A one-dimensional cluster A₂BC with contact forces

The real line holds two bosons A of mass 3, one particle B of mass 2 and a fixed centre C. H = Σpᵢ²/2mᵢ + Σgᵢⱼδ(xᵢ − xⱼ) over six pairs (ħ = 1), where g(AA) = −1, g(AB) = −2, g(AC) = −1 and g(BC) = −2. Is A₂BC stable, and where is the bottom E of its spectrum?

Decimal bounds, including those on the margin of stability, are rounded outwards (lower ones down, upper ones up). Percentages come from the printed bounds.

A pair of reduced mass μ has the cusp exp(−κ|x|), with κ = −μg: κ(AA) = 1 × 3/2 = 3/2, κ(AB) = 2 × 6/5 = 12/5, κ(AC) = 1 × 3 = 3 and κ(BC) = 2 × 2 = 4. So A₂ is bound at −½ × 3/2 × 1 = −3/4, AB is bound at −½ × 12/5 × 2 = −12/5, AC is bound at −½ × 3 × 1 = −3/2 and BC is bound at −½ × 4 × 2 = −4.

Share each particle's kinetic energy equally among its attractive pairs (three for A, three for B), which then have reduced masses μ(AA) = 9/2, μ(AB) = 18/5, μ(AC) = 9 and μ(BC) = 6. That gives E ≥ −Σμg²/2 = −753/20 = −37.6500.

Barta: E is at least the least Hψ/ψ of any positive ψ. The product ψ of the six cusps cancels every δ, and decays in each gap at the rate a = Σκ of the pairs spanning it. With vᵢ = −∂ᵢ ln ψ/mᵢ, the six orderings up to reflection have
ordering | a | v | Hψ/ψ = −Σ½mv² | probability
AABC | 69/10, 54/5, 10 | −23/10, −13/10, 2/5, 0 | −1587/200 − 507/200 − 4/25 = −1063/100 | 0.1547
AACB | 69/10, 54/5, 44/5 | −23/10, −13/10, 0, 22/5 | −1587/200 − 507/200 − 484/25 = −2983/100 | 0.1757
ABAC | 69/10, 109/10, 10 | −23/10, −2, 3/10, 0 | −1587/200 − 4 − 27/200 = −1207/100 | 0.1532
ABCA | 69/10, 109/10, 69/10 | −23/10, −2, 0, 23/10 | −1587/200 − 4 − 1587/200 = −1987/100 | 0.2221
ACAB | 69/10, 109/10, 44/5 | −23/10, 0, 7/10, 22/5 | −1587/200 − 147/200 − 484/25 = −2803/100 | 0.1741
BAAC | 44/5, 109/10, 10 | −22/5, −7/10, 3/10, 0 | −484/25 − 147/200 − 27/200 = −2023/100 | 0.1202
The least value, in AACB, proves E ≥ −2983/100 = −29.8300. The probabilities go as 1/Πa, and averaging with their unrounded values gives E ≤ −20.4603.

The v need not be a gradient. Squaring ∂ᵢ + mᵢvᵢ proves E ≥ −max Σ½mv² whenever the separation speeds of two neighbours, before and after their exchange, add up to at least −2g: 2 for AA, 4 for AB, 2 for AC and 4 for BC. The centre C keeps v = 0. The optimum rounds to this, with v reversed and negated in mirror images.
ordering | v | Σ½mv²
AABC | −3.11, −2.11, −0.63, 0 | 21.5832
AACB | −2.28, −1.28, 0, 3.37 | 21.6121
ABAC | −3.21, −2.49, 0.03, 0 | 21.6576
ABCA | −2.76, −2, 0, 2.03 | 21.60775
ACAB | −1.85, 0, 0.72, 3.96 | 21.59295
BAAC | −4.43, −1.15, −0.15, 0 | 21.6424
In ACAB, for instance, AC has 1.85 + 0.15 = 2 with CAAB, CA has 0.72 + 1.28 = 2 with AACB and AB has 3.24 + 0.76 = 4 with ACBA. Hence E ≥ −21.6576.

For an upper bound, let the rate in a gap depend freely on the two groups that it separates: a = 7.2 for A–ABC, 7.9 for B–A₂C, 12.2 for C–A₂B, 11.6 for A₂–BC and 11.4 for AB–AC.
ordering | probability, rounded to sum to 1 | v | Σ½mv² | contacts Σga
AABC | 0.1285 | −2.4, −22/15, −0.3, 0 | 11.96 | −7.2 − 23.2 − 24.4 = −54.8
AACB | 0.1984 | −2.4, −22/15, 0, 3.95 | 27.47 | −7.2 − 11.6 − 15.8 = −34.6
ABAC | 0.1307 | −2.4, −2.1, −4/15, 0 | 13.16 | −14.4 − 22.8 − 12.2 = −49.4
ABCA | 0.2215 | −2.4, −2.1, 0, 2.4 | 21.69 | −14.4 − 22.8 − 7.2 = −44.4
ACAB | 0.2018 | −2.4, 0, 7/6, 3.95 | 26.28 | −7.2 − 11.4 − 15.8 = −34.4
BAAC | 0.1191 | −3.95, −7/6, −4/15, 0 | 17.75 | −15.8 − 11.4 − 12.2 = −39.4
The unrounded entries give E ≤ −20.9023, and sums of 3, 8 and 24 such functions, with identical particles told apart and then symmetrized, give −20.9740, −21.1333 and −21.2114 (1.0 s).

Against E ≤ −21.2114, relative gaps are 77% for shared kinetic energy, 41% for Barta and 1.9% for the unrounded v, whose bound is −21.6115 (9 ms). Uncertified, the optimum's multipliers (and the trial state) give probability 0.233 (0.233) to ABCA, 0.243 (0.219) to ACAB and 0.229 (0.210) to AACB, the trial state's three likeliest orderings, while ⟨δ⟩ is 3.72 (3.74) for AA, 4.29 (4.15) for AB, 5.22 (5.31) for AC and 5.94 (5.76) for BC.

The same bound on the fragments gives thresholds of at least −10.9274 for A + ABC, at least −7.2546 for C + A₂B, at least −5.0700 for B + A₂C, −19/4 for A₂ + BC and −39/10 for AB + AC. So A₂BC is stable, by at least 10.2840, or about 48% of |E|.